Weighted clusters for the spin-1/2 Heisenberg model on a five-coordinated tetragonal net, J = (0.5, 0.2, 1)

Spins 1/2 sit on an infinite five-coordinated tetragonal net. Its 3D cell has four sites (A1 to A4), and A3(0,1,1) is A3 shifted by (0,1,1) cells. Each cell's ten bonds form three symmetry classes:
class 1, J₁ = 0.5: A1–A3(0,1,1), A1–A4(0,1,−1), A2–A3, A2–A4 (making chains)
class 2, J₂ = 0.2: A1–A2(−1,0,0), A3–A4(−1,1,0) (making dimers)
class 3, J₃ = 1: A1–A2, A1–A2(0,0,−1), A3–A4(−1,0,0), A3–A4(−1,0,−1) (making chains)
H = Σ J Sᵢ·Sⱼ counts each bond once, with ħ = 1. Bound the ground-state energy per site, e.

Bounds are rounded outwards (lower ones down, upper ones up). Unless stated otherwise, gaps and percentages come from the printed numbers.

Let c₁, c₂, c₃ be the means of ⟨S·S⟩ over each class. Then e = 0.5 c₁ + 0.1 c₂ + c₃. Adding angular momenta shows c₂ + 2c₃ ≥ −5/4 on a three-arm star (A1, A2, A2(−1,0,0), A2(0,0,−1)), c₁ + 2c₃ ≥ −5/4 on a three-arm star (A1, A2, A2(0,0,−1), A3(0,1,1)) and 2c₁ + 2c₃ ≥ −3/2 on a four-arm star (A1, A2, A2(0,0,−1), A3(0,1,1), A4(0,1,−1)). Multiplying by 0.1, 0.3 and 0.1 and summing gives e ≥ −0.6500.

Any state bounds e from above. These repeat a unit along the given cell vectors, perhaps with commuting or disjoint gates on top, so that interval arithmetic can evaluate them on the infinite lattice.
optimized unit | repeated by | e ≤
eight unentangled spins | (1,1,0) (1,−1,−1) (0,0,1) | −0.35 + 10⁻⁶
eight spins with 20 commuting gates exp(−iθSᶻSᶻ), one a bond, in local axes | (1,1,0) (1,−1,−1) (0,0,1) | −0.4803
two 12-site clusters | (1,1,0) (1,−1,0) (1,−1,−3) | −0.4614
one 16-site cluster joined by four 4-site gates | (1,1,0) (1,−1,0) (1,−1,−2) | −0.4847

For Anderson's cluster bound, spread one cell's total couplings, 2 for c₁, 0.4 for c₂ and 4 for c₃, over the matching terms in a cluster, to make an operator W. Averaged over its symmetry copies, ⟨W⟩ = 4e in the ground state, so e ≥ λ/4 for its lowest eigenvalue λ. The weights can be tuned, and other terms added with weights that cancel over equivalent places, since neither changes that average. These are five of 46 clusters tried with tuned weights, each the best trade-off of bound and simplicity in its size range, except III, picked as a weaker contrast:
I, A1 with its five neighbours: A1, A2(0,0,−1), A2, A4(0,1,−1), A3(0,1,1), A2(−1,0,0)
II, A1 with its five neighbours and two further sites: A1, A2(0,0,−1), A2, A4(0,1,−1), A3(0,1,1), A2(−1,0,0), A4(−1,1,0), A1(−1,0,1)
III, a class-2 bond with four of its eight neighbours and two further sites: A1, A2(−1,0,0), A2, A1(−1,0,1), A4(−1,0,0), A3(0,1,1), A3, A4(−1,1,0)
IV, A1 with its five neighbours and five further sites: A1, A2(0,0,−1), A2, A4(0,1,−1), A3(0,1,1), A2(−1,0,0), A4(−1,1,0), A3, A4(−1,0,0), A1(−1,0,1), A1(0,0,1)
V, a pentagon with eight of its 15 neighbours: A1, A2, A3, A4(−1,0,0), A2(−1,0,0), A4(−1,1,0), A1(−1,0,1), A3(0,1,1), A3(0,0,1), A4(−1,0,−1), A2(0,0,−1), A1(0,0,1), A1(0,−1,−1)

The table has certified lower bounds on e, with the number of free weights in brackets. The gap is from a row's best bound to the best trial state's energy, relative to that energy's magnitude, 0.4847.
cluster | sites | bonds by class | equal weights | tuned weights | added pair terms | added four-site terms | gap | seconds
I | 6 | 2+1+2 | −0.6040 | −0.6040 (2) | none free | none free | 25% | <0.1
II | 8 | 3+1+4 | −0.6803 | −0.5927 (5) | −0.5718 (10) | −0.5712 (13) | 18% | 0.2
III | 8 | 4+2+4 | −0.7754 | none free | none free | none free | 60% | <0.1
IV | 11 | 5+2+6 | −0.6829 | −0.5772 (10) | −0.5572 (29) | not run | 15% | 2
V | 13 | 5+2+8 | −0.6441 | −0.5679 (12) | −0.5501 (48) | not run | 13% | 10
On V, tuned weights close 48% of the gap from −0.6441 and added pair terms 11%. The 6 sites of I beat the 8 of III by 0.1714.

Number the sites of V from 1 to 13. Each row's terms share its weight evenly.
for | terms | equal weight | mean in a ground state of that W | tuned weight
c₁ | 1–8 | 0.4 | −0.159 | 0.22
c₁ | 2–3 | 0.4 | −0.155 | 0.99
c₁ | 3–13 | 0.4 | −0.383 | 0.5
c₁ | 4–5 | 0.4 | −0.186 | 0.25
c₁ | 6–7 | 0.4 | −0.175 | 0.04
c₂ | 1–5 | 0.2 | −0.011 | 0.21
c₂ | 3–6 | 0.2 | −0.036 | 0.19
c₃ | 1–2 | 0.5 | −0.228 | 0.7
c₃ | 1–11 | 0.5 | −0.660 | 0.28
c₃ | 2–12 | 0.5 | −0.659 | 0.32
c₃ | 3–4 | 0.5 | −0.211 | 1.31
c₃ | 3–10 | 0.5 | −0.520 | 0.98
c₃ | 4–9 | 0.5 | −0.654 | 0.32
c₃ | 5–7 | 0.5 | −0.675 | 0.05
c₃ | 6–8 | 0.5 | −0.679 | 0.04
Equal weights let c₃ be −0.679 on 6–8 but −0.211 on the equivalent 3–4. Tuning gives these two terms the weights 0.040 and 1.3, and both means become −0.440 in a mixture of the tuned W's lowest states. For total Sᶻ = 1/2, 3/2, 5/2, 7/2, 9/2, W's lowest levels are −2.2724, −2.2712, −2.2098, −2.0787, −1.8638, and no other sector goes below the least of them. With these rounded weights, interval Cholesky factorization proves W ≥ −2.2724, so e ≥ −0.5681. The table's −0.5679 comes from a separate certificate, with the weights tuned to seven decimals.

That optimum still tells apart operators that the lattice makes equivalent. Added terms equalize the sets (a), (b) and (c) in turn, each the best of up to four tried, using eleven of the 36 further free weights.
set | added terms | mean just before its turn | weight
(a) | S·S on 1–3 | 0.115 | −0.05
(a) | S·S on 1–6 | 0.089 | −0.13
(a) | S·S on 3–5 | 0.143 | −0.27
(a) | S·S on 5–6 | 0.041 | −0.08
(a) | S·S on 9–12 | 0.164 | 0.05
(a) | S·S on 10–13 | 0.229 | 0.48
(b) | S·S on 2–9 | −0.168 | −0.13
(b) | S·S on 3–11 | −0.094 | 0.22
(b) | S·S on 5–10 | −0.176 | −0.08
(b) | S·S on 8–12 | −0.237 | −0.01
(c) | S·S on 1–7 | −0.003 | 0.03
(c) | S·S on 2–5 | −0.076 | −0.1
(c) | S·S on 3–8 | −0.041 | −0.01
(c) | S·S on 4–6 | −0.015 | 0.08
The 15 earlier weights are now 0.08, 0.88, 0.89, 0.16, −0.01, 0.12, 0.28, 0.28, 0.17, 0.09, 1.71, 1.45, 0.28, 0.02, 0. With this rounding, W ≥ −2.2160, so e ≥ −0.5540, a gain of 0.0141. With unrounded weights, the three steps bring 78%, 16% and 6% of the gain. The table's −0.5501 comes from a separate certificate, with all 48 free weights tuned to seven decimals.

The best lower bound is the table's entry for V with added pair terms, whose certificate isn't printed. So −0.5501 ≤ e ≤ −0.4847, which is 0.1347 to 0.2001 below the unentangled state's −0.35. Diagonalizing 16 sites with periods (1,1,0) (1,−1,−1) (0,0,2) gives an uncertified −0.5436.
uncertified mean | optimum of cluster V | best trial state | difference × coefficient in e
c₁ | −0.2115 | −0.1736 | 0.0190
c₂ | 0.0321 | 0.1333 | 0.0101
c₃ | −0.4475 | −0.4112 | 0.0363
The last column adds up to 0.0654, which is cluster V's gap.

Retuning cluster V, without added terms, at other values of J₁ gives these bounds, beside its uncertified means:
J₁ | e ≥ | c₁ | c₂ | c₃
−0.1 | −0.5093 | 0.05 | −0.13 | −0.49
0.1 | −0.5096 | −0.05 | −0.13 | −0.49
0.3 | −0.5281 | −0.14 | −0.10 | −0.48
0.7 | −0.6263 | −0.33 | 0.02 | −0.40
0.9 | −0.6964 | −0.37 | 0.03 | −0.36
1.3 | −0.8563 | −0.42 | 0.03 | −0.31
Used as a trial state at another J₁, the original ground state has energy e + (c₁)(J₁ − 0.5), which can't be below that row's bound. Since e ≤ −0.4847, J₁ = 1.3 gives c₁ ≥ (−0.8563 + 0.4847)/0.8 ≥ −0.465 and J₁ = −0.1 gives c₁ ≤ (−0.5093 + 0.4847)/(−0.6) ≤ 0.041.